Free energy of the Ising antiferromagnet on the Lieb lattice with two types of bond

The infinite Lieb lattice has sites A, B and C in each cell (x,y). With a bare letter meaning cell 0, the bonds of type 1 are the translates of A–B and A–C; those of type 2 are the translates of A–B(−1,0) and A–C(0,−1). Each site has a spin + or −, and δᵢⱼ is 1 for equal spins and 0 otherwise. The Boltzmann weight has a factor (1/3)^δᵢⱼ for each bond of type 1 and (7/8)^δᵢⱼ for each bond of type 2. Up to a shift of the energy's zero, that is H = −ΣJσᵢσⱼ with βJ₁ = −0.549 and βJ₂ = −0.067. Z sums these weights on a box of N sites with free boundaries. Bound p = lim (ln Z)/N, which is −βf per site.

Bounds are rounded outwards (lower ones down, upper ones up). Gaps and percentages come from the printed numbers.

The best product state found is uniform. By Gibbs–Bogoliubov, p is at least any state's entropy plus its mean log weight, here ln 2 + (1/3) ln(1/3) + (1/3) ln(7/8), so p ≥ 0.2824.

Order the sites by y, then x, then letter, and write the weight as a product of one factor W per site, which depends on that site and on a few earlier ones, its shield. Summing over the last site turns its W into a number R(shield), and so on backwards, so each site multiplies Z by between min R and max R. Moving a positive factor from some sites in one W to their translates in another leaves p unchanged, and can make R more even. Each site is numbered 0, and its shield 1, 2, … is the first k of its list, but always includes those before the semicolon, with which it interacts.
A: B(−1,0), C(0,−1); C(1,−1), C(−1,0), C(2,−1), C(−2,0), C(3,−1)
B: A; C(1,−1), C(2,−1), C(3,−1), C(−1,0), C(4,−1), C(−2,0)
C: A; C(−1,0), C(−2,0), B, C(1,−1), C(2,−1), C(−3,0)
Shield states are listed up to reversing all spins.

With nothing moved, only the sites that interact with site 0 matter.
A: W = (7/8)^(δ₀₁ + δ₀₂), so R(++) = 49/64 + 1 = 113/64, R(+−) = 2×7/8 = 7/4.
B: W = (1/3)^δ₀₁, and R = 1/3 + 1 = 4/3 always.
C: W = (1/3)^δ₀₁, and R = 1/3 + 1 = 4/3 always.
Hence 7/4 × 4/3 × 4/3 ≤ e^(3p) ≤ 113/64 × 4/3 × 4/3, and 0.3783 ≤ p ≤ 0.3813.

At k = 2, move factors from 1,2 of A to 0,2 of B.
A: W = (7/8)^(δ₀₁ + δ₀₂) · (109/110)^δ₁₂, so R(++) = 0.7587 + 0.9909 = 1.7496, R(+−) = 2×0.8750 = 1.7500.
B: W = (1/3)^δ₀₁ · (110/109)^δ₀₂, so R(++) = 110/327 + 1 = 437/327, R(+−) = 1/3 + 110/109 = 439/327.
C: W = (1/3)^δ₀₁, and R = 1/3 + 1 = 4/3 always.
Hence, rounding outwards, 1.7495 × 437/327 × 4/3 ≤ e^(3p) ≤ 1.7500 × 439/327 × 4/3, and 0.3789 ≤ p ≤ 0.3807.

Next, arbitrary moved factors are optimized for each side separately, the lower one by a local search. The upper bound is then the Markov entropy decomposition, which replaces the entropy per site by that of a site given its shield. Gaps are relative to Δ = p − 0.2824, the gain over uniformly random states, which is 0.0974 at the midpoint of the best bounds.
k | shield states | p ≥ | p ≤ | gap/Δ | time
1 | 4 | 0.3783 | 0.3813 | 3.1% | 0.05 s
2 | 6 | 0.3790 | 0.3806 | 1.6% | 0.06 s
3 | 12 | 0.379775 | 0.379850 | 0.077% | 0.07 s
4 | 24 | 0.379787 | 0.379838 | 0.052% | 0.07 s
5 | 48 | 0.3798105 | 0.3798132 | 0.0028% | 0.09 s
7 | 192 | 0.379811796 | 0.379811884 | 9.0×10⁻⁵% | 0.1 s

Adding C(1,−1) for A, C(2,−1) for B and C(−2,0) for C at k = 3 divides the gap by 21, while adding C(−1,0) for A, C(3,−1) for B and B for C at k = 4 removes 32% of it. The Bethe approximation, 0.37981143, lies 0.00038% of Δ below the best lower bound. At k = 7, the upper bound is 0.3813 with nothing moved, no better with one-site factors, 0.379811885 with pairs, no better with triples, no better with four-site factors and 0.379811884 with all.

The local distribution that attains the k = 7 upper bound has, uncertified, ⟨δᵢⱼ⟩ = 0.250 on type 1 and ⟨δᵢⱼ⟩ = 0.467 on type 2, against 0.500 and 0.500 in the product state. With the weight (7/8)^(δᵢⱼ) changed to w^(δᵢⱼ), w = 875/1002 gives p ≤ 0.379190643 and w = 3507/4000 gives p ≤ 0.380433789. As p is convex in ln w, with slope (2/3)⟨δᵢⱼ⟩ on type 2, chords to p ≥ 0.379811796 prove 0.46633 ≤ ⟨δᵢⱼ⟩ ≤ 0.46697, averaged over bonds of type 2.